Weighted cluster bounds for the Hubbard model on the simple cubic lattice at n = 1

Spin-½ electrons move on an infinite three-dimensional lattice. The bond vectors, in the lattice basis, are (1,0,0), (0,1,0), (0,0,1). Each site has six bonds.

  H = −Σ_bonds t T_ij + Σ_sites (U/2) q_i²,

with T_ij = Σ_σ (c†_iσ c_jσ + h.c.) and q_i = n_i − 1. Here t = 1 and U = 16. There is n = 1 electron per site, and e is the ground-state energy per site. How well do clusters of 2 to 8 sites, and stars, bound e from below?

Bounds are rounded outwards (lower ones down, upper ones up), and levels are rounded down unless marked “about”. Unless stated otherwise, gaps and percentages come from the printed numbers.

Single bonds. Sharing each site's terms equally among its bonds writes H as a sum of two-site operators h.
  3 per cell: h = −T_12 + (4/3)(q_1² + q_2²). Its covalent and even ionic singlets form [[0, −2], [−2, 8/3]]. With N = 0 to 4 electrons the lowest levels are 8/3, 1/3, 4/3 − (2/3)√13 ≥ −1.0704, 1/3 and 8/3.
The minima add, so e ≥ 3 × (−1.0704) = −3.2112.

Stars. Give each site its own terms and half of each of its bonds. Its neighbours then enter through a single orbital 2, with hopping ½√(Σt²).
  Σt² = 6 × 1², so h = −√1.5 T_12 + 8 q_1², with lowest levels 8, 4 − 0.5√70 ≥ −0.1834, 4 − √22 ≥ −0.6905, 4 − 0.5√70 ≥ −0.1834 and 8 for N = 0 to 4.
So e ≥ −0.6905.

Upper bounds come from trial states. Uncorrelated sites, filled at random so as to minimize just the on-site terms, have energy 0. A Hartree–Fock state in a doubled cell (local spins up to 0.48, hardly any net spin) gives e ≤ −0.3619. Separate rods holding 2/3 of the bonds, in matrix-product states of bond dimension 50, give e ≤ −0.2759. A gap is the distance from a lower bound to −0.3619, relative to the energy 0.3619 gained over the uncorrelated sites.

Anderson's clusters. Averaging a ground state over the lattice's symmetries keeps its energy and gives equivalent terms equal means. So if a cluster operator h has the same total coefficient, for each type of term, as one cell of H, then e = ⟨h⟩, which is at least the lowest level λ of h over all sectors of particle number and Sᶻ. Particle–hole symmetry makes a chemical potential unnecessary. A cluster's means refer to the lowest state of h, or to a mixture if there are several. The table gives the lower bound on e when each total is shared equally, and when the shares are optimized. Sites are named by position, so 100 is the site at (1,0,0).
row | sites | shape | bonds | largest sector | equal weights | optimized | gap | seconds
(a) | 000 001 010 | path | 2 | 9 | −2.0069 | −1.7653 | 388% | <0.1
(b) | 000 001 010 011 | 4-ring | 4 | 36 | −1.3272 | −1.3272 | 267% | <0.1
(c) | 000 001 010 100 | star | 3 | 36 | −1.6273 | −1.2361 | 242% | <0.1
(d) | 000 001 010 011 100 | 4-ring, one dangling site | 5 | 100 | −1.2911 | −1.0993 | 204% | 0.1
(e) | 001 010 011 012 021 | star | 4 | 100 | −1.4384 | −0.9553 | 164% | <0.1
(f) | 000 001 010 011 100 101 | two 4-rings | 7 | 400 | −1.1387 | −1.0067 | 178% | 0.3
(g) | 001 010 011 012 021 111 | star | 5 | 400 | −1.3224 | −0.7799 | 116% | 0.2
(h) | 000 001 010 011 100 101 110 | three 4-rings | 9 | 1225 | −1.0045 | −0.9129 | 152% | 0.8
(i) | 011 101 110 111 112 121 211 | star | 6 | 1225 | −1.2418 | −0.6594 | 82% | 0.7
(j) | 000 001 010 011 100 101 110 111 | six 4-rings | 12 | 4900 | −0.8668 | −0.8668 | 140% | 1
(k) | 011 012 101 110 111 112 121 211 | 4-ring, four dangling sites | 8 | 4900 | −1.1626 | −0.6470 | 79% | 3
With equal weights (e), (g), (i) and (k) each lose to some smaller cluster. Optimized, (g) with 6 sites beats every equal-weight row. At equal size, optimized (c) beats (b), (e) beats (d), (g) beats (f), (i) beats (h) and (k) beats (j) despite having fewer bonds.

Number the sites as listed, from 1. Row (a) has bonds 12 13. Its optimized weights round to
  h = −3(T_12 + T_13)/2 + 6.77 q_1² + 1.23(q_2² + q_3²)/2.
With 0, 1, 2, … electrons the lowest levels are about 8.00, 0.57, −1.38, −1.765, −1.38, 0.57, 8.00. The proved minimum gives e ≥ −1.7653.

Row (e) has bonds 13 23 34 35. Its optimized weights round to
  h = −3(T_13 + T_23 + T_34 + T_35)/4 + 1.09(q_1² + q_2² + q_4² + q_5²)/4 + 6.91 q_3².
The levels are about 8.00, 0.77, −0.30, −0.52, −0.75, −0.955, −0.75, −0.52, −0.30, 0.77, 8.00. The proved minimum gives e ≥ −0.9553.

Row (g) has bonds 13 23 34 35 36. Its optimized weights round to
  h = −3(T_13 + T_23 + T_34 + T_35 + T_36)/5 + 1.05(q_1² + q_2² + q_4² + q_5² + q_6²)/5 + 6.95 q_3².
The levels are about 8.00, 0.79, −0.07, −0.25, −0.44, −0.62, −0.780, −0.62, −0.44, −0.25, −0.07, 0.79, 8.00. The proved minimum gives e ≥ −0.7799.

Row (k) has bonds 12 15 26 35 45 56 57 58. In its certificate, h is the sum over rows of the coefficient times the average of the operators.
operators | equal share | mean at equal shares (uncertified) | optimized coefficient, rounded
T_ij, total −3:
  T_12, T_26 | 1/4 | 0.82 | −0.07
  T_15, T_56 | 1/4 | 0.50 | −1.06
  T_35, T_45, T_57, T_58 | 1/2 | 0.67 | −1.87
q_i², total 8:
  q_1², q_6² | 1/4 | 0.11 | 0.74
  q_2² | 1/8 | 0.13 | −0.01
  q_3², q_4², q_7², q_8² | 1/2 | 0.06 | 0.55
  q_5² | 1/8 | 0.24 | 6.72
The levels are about 8.00, 1.07, 0.26, −0.06, −0.29, −0.41, −0.53, −0.647, −0.647, −0.647, −0.53, −0.41, −0.29, −0.06, 0.26, 1.07, 8.00. The proved minimum gives e ≥ −0.6473. A separate certificate, not shown, has less rounded coefficients, and its own minimum over all particle numbers gives −0.6470. Equal weights let ⟨T_12⟩ exceed ⟨T_15⟩ by 0.32, and the optimum brings both to about 0.45.

Reweighting (k) gains 0.5156, or 64% of its gap at equal weights. By the unrounded bounds of separate runs, reweighting only q_i² gives 68% of that gain and only T_ij gives 5%.

The gap 0.2851 of (k) splits among the terms of H by the difference of their uncertified means:
term | coefficient per site | mean in the bound | in the best trial state | part of the gap
T_ij | −3 | 0.44614 | 0.23423 | 0.636
q_i² | 8 | 0.08643 | 0.04259 | −0.351

Result: −0.6470 ≤ e ≤ −0.3619, a gap of 79%. The lower bound comes from the separate certificate for row (k).